Shifting the density of four strictly correlated atoms on 8 sites of a simple cubic lattice

A finite lattice model has four atoms, at most one per site. The sites are A (2,1,0), B (1,1,1), C (2,1,1), D (1,0,2), E (2,0,2), F (0,1,2), G (1,1,2), H (2,1,2). The soft-core pair energy 100/(1 + r⁶/64) is rounded to w = 98, 89, 70, 50, 34, 23, 11 at squared distances r² = 1, 2, 3, 4, 5, 6, 8. For 0 ≤ x ≤ 0.8 the mean occupations are ρ = A 0.2 + x, B 1 − x, C 0.65, D 0.2, E 0.45, F 0.15 + x, G 0.45, H 0.9 − x. A plan is a mixture of configurations (lists of occupied sites) with these means, and V(x) is the least mean repulsion of any plan.

The pair energies are
   B  C  D  E  F  G  H
A 89 98 23 34 11 34 50
B    98 89 70 89 98 89
C       70 89 34 89 98
D          98 89 98 89
E             34 89 98
F                98 50
G                   98

Lower bounds. For a potential u on the sites, let c be the least of repulsion minus summed u over the 70 configurations. Averaging over a plan gives V(x) ≥ c + Σ u_i ρ_i(x), a line of slope u_A + u_F − u_B − u_H. Each u below is optimal at the stated x, and a configuration that attains c is in brackets.
1. At x = 0, u = (0, 153, 112, 75, 84, 0, 112, 128) has c = 414 − 349 = 65 (ABEG) and Σuρ = 444.2 − 281x, so V ≥ 509.2 − 281x.
2. At x = 0.8, u = (0, 114, 87, 48, 23, 8, 87, 64) has c = 431 − 249 = 182 (ABDG) and Σuρ = 288.45 − 170x, so V ≥ 470.45 − 170x.
3. Lines 1 and 2 cross at x ≈ 0.35, where u = (24, 141, 136, 75, 72, 0, 112, 116) has c = 414 − 349 = 65 (ABEG) and Σuρ = 436.4 − 233x, so V ≥ 501.4 − 233x.
4. Lines 1 and 3 cross at x ≈ 0.16, where u = (36, 153, 148, 75, 84, 0, 112, 128) has c = 414 − 385 = 29 (ABEG) and Σuρ = 474.8 − 245x, so V ≥ 503.8 − 245x.
5. Lines 2 and 3 cross at x ≈ 0.49, where u = (0, 117, 98, 51, 34, 0, 98, 78) has c = 431 − 266 = 165 (ABDG) and Σuρ = 320.5 − 195x, so V ≥ 485.5 − 195x.
6. Lines 3 and 5 cross at x ≈ 0.42, where u = (0, 117, 112, 51, 48, 0, 112, 92) has c = 414 − 277 = 137 (ABEG) and Σuρ = 354.8 − 209x, so V ≥ 491.8 − 209x.
7. Lines 2 and 5 cross at x ≈ 0.60, where u = (0, 114, 95, 48, 31, 0, 95, 72) has c = 431 − 257 = 174 (ABDG) and Σuρ = 306.85 − 186x, so V ≥ 480.85 − 186x.

Upper bounds. At both ends, and wherever the highest line changes, a plan attains it:
x = 0: 0.2 BCDH + 0.2 BCGH + 0.15 BCFH + 0.15 BEGH + 0.1 ABEG + 0.1 ABEH + 0.1 BCEH costs 0.2·533 + 0.2·570 + 0.15·458 + 0.15·542 + 0.1·414 + 0.1·430 + 0.1·542 = 509.2.
Lines 1 and 4, x = 5.4/36 = 0.15: 0.25 BCGH + 0.2 ABEG + 0.2 BCDH + 0.15 AEFH + 0.1 BCFH + 0.05 BCEF + 0.05 BCEH costs 0.25·570 + 0.2·414 + 0.2·533 + 0.15·277 + 0.1·458 + 0.05·414 + 0.05·542 = 467.05.
Lines 4 and 3, x = 2.4/12 = 0.2: 0.25 BCGH + 0.2 ABEG + 0.2 BCDH + 0.15 AEFH + 0.1 BCEF + 0.05 ACFH + 0.05 BCFH costs 0.25·570 + 0.2·414 + 0.2·533 + 0.15·277 + 0.1·414 + 0.05·341 + 0.05·458 = 454.8.
Lines 3 and 6, x = 9.6/24 = 0.4: 0.25 BCEF + 0.2 ABEG + 0.2 ACFH + 0.15 ADGH + 0.1 BCFH + 0.05 ACDG + 0.05 BCGH costs 0.25·414 + 0.2·414 + 0.2·341 + 0.15·392 + 0.1·458 + 0.05·412 + 0.05·570 = 408.2.
Lines 6 and 5, x = 6.3/14 = 0.45: 0.25 BCEF + 0.2 ABEG + 0.2 ACFH + 0.1 ACDG + 0.1 ADGH + 0.1 BCFH + 0.05 AFGH costs 0.25·414 + 0.2·414 + 0.2·341 + 0.1·412 + 0.1·392 + 0.1·458 + 0.05·341 = 397.75.
Lines 5 and 7, x = 4.65/9 = 31/60: 17/60 BCEF + 7/30 ACFH + 2/15 ABEG + 2/15 ACDG + 7/60 AFGH + 1/15 ABDG + 1/30 AEFH costs (17/60)·414 + (7/30)·341 + (2/15)·414 + (2/15)·412 + (7/60)·341 + (1/15)·431 + (1/30)·277 = 384.75.
Lines 7 and 2, x = 10.4/16 = 0.65: 0.25 ACFH + 0.2 ABDG + 0.15 ACEF + 0.15 AEFG + 0.15 BCEF + 0.1 ACFG costs 0.25·341 + 0.2·431 + 0.15·300 + 0.15·300 + 0.15·414 + 0.1·364 = 359.95.
x = 0.8: 0.25 ACFG + 0.15 ABEF + 0.15 ACDF + 0.15 ACEF + 0.15 AEFG + 0.1 ACFH + 0.05 ABDG costs 0.25·364 + 0.15·327 + 0.15·325 + 0.15·300 + 0.15·300 + 0.1·341 + 0.05·431 = 334.45.
Mixing neighbouring plans attains it in between, so V is exact throughout. Its greatest sag below its end-to-end chord is 13.63, and relative to that the largest gap was 66% with 2 lines, 20% with 3 or 4 and 5.6% with 5 or 6.

At a kink two potentials are optimal, so their difference stops a combination of counts n from fluctuating:
x | slope | in every optimal plan
0.15 | −281 → −245 | n(AC) = 1
0.2 | −245 → −233 | n(DFG) = 1
0.4 | −233 → −209 | n(FG) = 1
0.45 | −209 → −195 | n(ABDF) = 2
31/60 | −195 → −186 | n(AF) − n(H) = 1
0.65 | −186 → −170 | 2n(F) + n(ABD) = 3
For any bias b between −281 and −245, V(x) − bx is least at x = 0.15.